A wire network of eight cells at flux 3/8 per square

· · 1 · ·
· · 2 3 4
5 6 7 8 ·

Equal digits mark the unit squares of one cell, and thin wires follow the cells' outlines. With f = 3/8 flux quanta per square, bound the lowest eigenvalue λ of (−i d/ds − a)², where a is the vector potential along a wire and junctions are Kirchhoff. In a superconductor, λ sets the Little–Parks shift of Tc.

Bounds are rounded outwards (lower ones down, upper ones up). Percentages come from the printed bounds.

From the picture's lower left corner, the junctions are at A(2, 2), B(3, 2), C(4, 2), D(1, 1), E(2, 1), F(3, 1), G(4, 1), H(1, 0), I(2, 0), J(3, 0). A ring of length P whose flux is δ from an integer costs at least (2πδ/P)². Share out each wire's kinetic energy among rings:

cells enclosed | wires | P | flux | level | share | share×level ≥
1 | AB AB′ | 4 | 3/8 | 9π²/256 | 1/2 | 0.173
2 | AB AE BF EF | 4 | 3/8 | 9π²/256 | 1/2 | 0.173
3 | BC BF CG FG | 4 | 3/8 | 9π²/256 | 1/2 | 0.173
4 | CG CG′ | 4 | 3/8 | 9π²/256 | 1/2 | 0.173
5 | DH DH′ | 4 | 3/8 | 9π²/256 | 1/2 | 0.173
6 | DE DH EI HI | 4 | 3/8 | 9π²/256 | 1/2 | 0.173
7 | EF EI FJ IJ | 4 | 3/8 | 9π²/256 | 1/2 | 0.173
8 | FG FJ GJ | 4 | 3/8 | 9π²/256 | 1/2 | 0.173

No wire's shares may exceed 1 in all, and each wire collects share×level from every ring through it. The phase θ is for later.

wire | cells beside it | ℓ | θ = 2πf∫x dy | share used | cost per probability
AB | 1, 2 | 1 | 0 | 1 | 0.173 + 0.173 = 0.346
AB′ | 1 | 3 | −3π/4 | 1/2 | 0.173
AE | 2 | 1 | −3π/2 | 1/2 | 0.173
BC | 3 | 1 | 0 | 1/2 | 0.173
BF | 2, 3 | 1 | −9π/4 | 1 | 0.173 + 0.173 = 0.346
CG | 3, 4 | 1 | −3π | 1 | 0.173 + 0.173 = 0.346
CG′ | 4 | 3 | −15π/4 | 1/2 | 0.173
DE | 6 | 1 | 0 | 1/2 | 0.173
DH | 5, 6 | 1 | −3π/4 | 1 | 0.173 + 0.173 = 0.346
DH′ | 5 | 3 | 0 | 1/2 | 0.173
EF | 2, 7 | 1 | 0 | 1 | 0.173 + 0.173 = 0.346
EI | 6, 7 | 1 | −3π/2 | 1 | 0.173 + 0.173 = 0.346
FG | 3, 8 | 1 | 0 | 1 | 0.173 + 0.173 = 0.346
FJ | 7, 8 | 1 | −9π/4 | 1 | 0.173 + 0.173 = 0.346
GJ | 8 | 2 | −3π | 1/2 | 0.173
HI | 6 | 1 | 0 | 1/2 | 0.173
IJ | 7 | 1 | 0 | 1/2 | 0.173

The cheapest wire bounds the whole, so λ ≥ 0.173, set by AB′, AE, BC, CG′, DE, DH′, GJ, HI and IJ. From above, London's trial state has constant modulus. If its phase winds (0, 0, 1, 0, 0, 0, 1, 0) times around the cells, its loop currents 2πj obey Kirchhoff's equations, with lengths as resistances and winding − flux as the source:

4j₁ − j₂ = −3/8
−j₁ + 4j₂ − j₃ − j₇ = −3/8
−j₂ + 4j₃ − j₄ − j₈ = 1 − 3/8
−j₃ + 4j₄ = −3/8
4j₅ − j₆ = −3/8
−j₅ + 4j₆ − j₇ = −3/8
−j₂ − j₆ + 4j₇ − j₈ = 1 − 3/8
−j₃ − j₇ + 4j₈ = −3/8

Thus j ≈ (−0.1104, −0.0665, 0.1135, −0.0654, −0.1180, −0.0968, 0.1057, −0.0389), and Σj×(right side) ≈ 0.3230. Times 4π², over the total length 24, this gives λ ≤ 0.5314. The windings (0, 0, 1, 0, 1, 0, 1, 0) give the next-lowest value, 0.5843.

Solving on each wire gives an exact count. The levels below k² number Σ⌊kℓ/π⌋ plus the negative pivots of the Hermitian matrix with diagonal Σ cot kℓ and off-diagonals −Σexp(iθ)/sin kℓ.

Here every kℓ is below π, so only the pivots count.

k | pivots, A to J | count
0.6641 | 2.11, 2.76, 1.15, 2.11, 2.09, 3.15, 0.859, 0.981, 1.64, 0.0032 | 0
0.6642 | 2.11, 2.76, 1.15, 2.11, 2.09, 3.15, 0.857, 0.979, 1.64, −0.00083 | 1

The count gives 0.44102 ≤ λ ≤ 0.44117. The rings reach 39% of that upper bound, and London's exceeds it by 20%.

The three methods at this and other fields:

flux f | rings' bound, best shares | λ | London's bound | windings
1/12 | 0.0295 | 0.0501 to 0.0502 | 0.0507 | (0, 0, 0, 0, 0, 0, 0, 0)
1/6 | 0.102 | 0.191 to 0.192 | 0.203 | (0, 0, 0, 0, 0, 0, 0, 0)
1/4 | 0.184 | 0.298 to 0.299 | 0.401 | (0, 0, 0, 0, 0, 0, 1, 0)
1/3 | 0.145 | 0.400 to 0.401 | 0.507 | (0, 0, 1, 0, 0, 0, 1, 0)
3/8 | 0.178 | 0.44102 to 0.44117 | 0.532 | (0, 0, 1, 0, 0, 0, 1, 0)
5/12 | 0.222 | 0.468 to 0.469 | 0.582 | (0, 0, 1, 0, 0, 0, 1, 0)
1/2 | 0.308 | 0.493 to 0.494 | 0.567 | (0, 1, 0, 1, 0, 1, 0, 1)